17 + 4 unequal charges on the sphere S³ with the long-range repulsion −r

21 classical particles lie on the unit sphere in ℝ⁴: 17 of kind A with charge q = 1 and 4 of kind B with charge q = 2. A pair at chord distance r has the energy qq′ times −r. Enclose the lowest total energy E₀.

Bounds are rounded outwards (lower ones down, upper ones up). Unless stated otherwise, gaps come from the printed bounds.

With t = x·y = 1 − r²/2, two unit charges have f(t) = −(2 − 2t)^(1/2). The zonal polynomials of S³ are P₁ = t, P₂ = (4t² − 1)/3, P₃ = 2t³ − t, P₄ = (16t⁴ − 12t² + 1)/5, … By the addition theorem, Σ_ij z_i z_j P_k(t_ij) ≥ 0 for any weights z.

First take z = q. Then any h = Σ c_k P_k ≤ f with c₁, c₂, … ≥ 0 gives E₀ ≥ [625c₀ − 33h(1)]/2, as Σq = 25 and Σq² = 33. That is the Delsarte–Yudin problem for M = 625/33 ≈ 18.939 equal particles. If their low multipoles vanished, a particle's partners would have Σ t^j = M⟨t^j⟩ − 1, with the uniform average ⟨t^j⟩, that is −1, 3.7348, −1, 1.3674, −1, … The best h of degree m touches f at the nodes t of their Gauss or Radau rule, with weights w, and proves 16.5 Σ w f. The table uses the unrounded t and w.
m | t (w) | f(t) | lower bound
1 | −0.056 (17.94) | −1.453 | −430.2
2 | −1 (3.35), 0.161 (14.58) | −2.000, −1.295 | −422.36
3 | −0.563 (7.95), 0.348 (9.99) | −1.768, −1.142 | −420.134
4 | −1 (0.89), −0.425 (8.32), 0.392 (8.73) | −2.000, −1.688, −1.102 | −419.902

A single h touches f at the same t for all pairs, whatever their charges. Instead give pairs of the kinds a and b their own h_ab = c_ab + Σ G_k[a, b] P_k ≤ f. If the matrices G_k are positive semidefinite, each multipole term T_k = ½ Σ_ij q_i q_j G_k[a_i, a_j] P_k(t_ij) is nonnegative, and E is a constant plus Σ_pairs qq′(f − h_ab) + Σ T_k. A certificate of degree 4, checked in interval arithmetic, is
h_AA = −1.36303 + 0.7613 P₁ + 0.1664 P₂ + 0.058 P₃ + 0.0159 P₄
h_AB = −1.36525 + 0.7526 P₁ + 0.1537 P₂ + 0.045 P₃ + 0.0088 P₄
h_BB = −1.3681 + 0.744 P₁ + 0.1421 P₂ + 0.035 P₃ + 0.0049 P₄
The G_k pass an exact positivity test, with determinants 4.4×10⁻⁷, 2.2×10⁻⁵, 5.0×10⁻⁶, 4.7×10⁻⁷. The constant is qq′c_ab for each pair, less ½q² Σ_k G_k[a, a] for each particle:
E₀ ≥ 136 × (−1.36303) + 136 × (−1.36525) + 24 × (−1.3681) − 8.5 × 1.0016 − 8 × 0.926 = −419.80208.

Semidefinite programs give the best certificates. The middle columns are the dual optimum's nearest shell with at least 0.05 partners, as t (partners), and are uncertified.
degree | A around A | A around B | B around B | lower bound | seconds
1 | −0.027 (16) | −0.073 (17) | −0.122 (3) | −430.1 | 0.04
2 | 0.207 (13.31) | 0.132 (12.99) | 0.053 (3) | −422.30 | 0.07
4 | 0.495 (6.94) | 0.303 (9.44) | 0.162 (2.07) | −419.7927 | 0.1
5 | 0.496 (7.13) | 0.335 (7.24) | 0.18 (3) | −419.7522 | 0.1
6 | 0.498 (7.16) | 0.327 (7.14) | 0.201 (2.99) | −419.7502 | 0.1
10 | 0.497 (7.12) | 0.33 (7.32) | 0.197 (2.86) | −419.7500 | 0.3
18 | 0.497 (7.12) | 0.33 (7.32) | 0.197 (2.86) | −419.7500 | 0.4

The best of 800 numerical descents has its nearest pairs in these ranges (up to four in a row).
pairs | t (partners) | energy of all such pairs
A around A | 0.57 to 0.39 (6.71), 0.25 (0.71), −0.01 to −0.06 (1.06), −0.15 to −0.46 (5.65) | −184.13951
A around B | 0.43 to 0.34 (4), 0.26 (2.25), 0.15 (0.75), −0.34 to −0.41 (4.5) | −205.15050
B around B | 0.21 to 0.19 (3) | −30.42108
So −419.7500 ≤ E₀ ≤ −419.7110. Relative to the correlation energy (the 17.71 saved over random positions), the gap is 1.1% with a single h of degree 4, and with matrices 59% at degree 1, 15% at 2, 0.46% at 4, 0.23% at 5, 0.22% at 6, 0.22% at 10 and 0.22% at 18.

From unrounded values, the last gap comes from f − h on AB pairs (30%), T₆ (20%), f − h on AA pairs (18%), T₅ (13%) and other terms, each no larger (19% in all). In the degree-18 certificate, the top eigenvectors of G₁, G₂, …, times the charges, weight a B 1.97, 1.79, 1.4, 0.75 times as much as an A, against the charge ratio 2.